Gap of a frustration-free condensate with 4 modes

N bosons with annihilators a, b, c, d have the Hamiltonian H/N, where H = B₁†B₁ + B₂†B₂ + B₃†B₃ + B₄†B₄ + B₅†B₅ + B₆†B₆ and
B₁ = 2a² − ac
B₂ = ac − bc
B₃ = ac − 2bd
B₄ = 4ad − c²
B₅ = 2b² − bc
B₆ = c² − 2cd
Bound the least nonzero level Δ as N → ∞.

All bounds are rounded outwards (lower ones down, upper ones up). The percentage width comes from the printed bounds.

H is a sum of positive terms hᵢⱼ, one for each pair of particles. On monomials in the creation operators it acts by differentiation, and is an integer matrix. Two particles: H = [[8,−2,0,0,0], [−4,3,0,−1,−2], [0,0,8,−2,0], [0,−1,−4,2,0], [0,−2,0,0,4]] on a²,ac,b²,bc,bd; H = [[16,−8,0], [−4,4,−2], [0,−4,4]] on ad,c²,cd; and H = 0 on any other pair. So a pair term has norm at most 18.325.

Upper bounds. A condensate φ on which every B vanishes has zero energy. Move one boson to an eigenvector of the weighted sum of ∇B∇Bᵀ/|φ|². That state is an eigenstate of H/N up to an error of order 1/√N, so each nonzero eigenvalue x is at least Δ. For example, by amplitudes a:b:c:d,
0:0:0:1 has [[16,0,0,0], [0,4,0,0], [0,0,4,0], [0,0,0,0]], x(x − 4)²(x − 16) = 0, so Δ ≤ 4.
1:1:2:1 has [[28,−8,−16,12], [−8,12,−4,4], [−16,−4,23,−26], [12,4,−26,36]]/7, x(49x³ − 693x² + 2352x − 1712) = 0, so Δ ≤ 1.004.

Lower bounds. H² sums products of pair terms that coincide (≥ 0), share one particle (T) or are disjoint (R ≥ 0). If T + tR ≥ κH for n particles and some fixed t, averaging over the n-subsets of N particles gives T + tR(n − 3)/(N − 3) ≥ κH(N − 2)/(n − 2). For large N the left side is at most H², so Δ ≥ κ/(n − 2).

Lower bounds on Δ as n grows. Knabe's version uses only the n-particle gap ε and the pair term's norm, and the other columns are κ/(n − 2):
n | largest matrix | gap ε of H ≥ | Knabe (ε − 18.325)/(n − 2) | t = 0 | t = 1 | t = 100 | seconds
3 | 19 | 0.9356 | none | fails (≈ −8.3) | fails (≈ −8.3) | fails (≈ −8.3) | 0.01
4 | 34 | 1.901 | none | fails (≈ −4.6) | fails (≈ −3.3) | fails (≈ −0.33) | 0.02
5 | 55 | 2.845 | none | fails (≈ −2.9) | fails (≈ −1.7) | 0.861 | 0.03
7 | 119 | 4.748 | none | fails (≈ −1.4) | fails (≈ −0.53) | 0.955 | 0.06
10 | 285 | 7.659 | none | fails (≈ −0.62) | 0.0546 | 0.978 | 0.4

So 0.978 ≤ Δ ≤ 1.004, a width of 2.6% of the upper bound. A worst state (uncertified) at n = 10, t = 100 has mean composition 14:18:53:15%, against 14.3:14.3:57.1:14.3% for the best condensate above.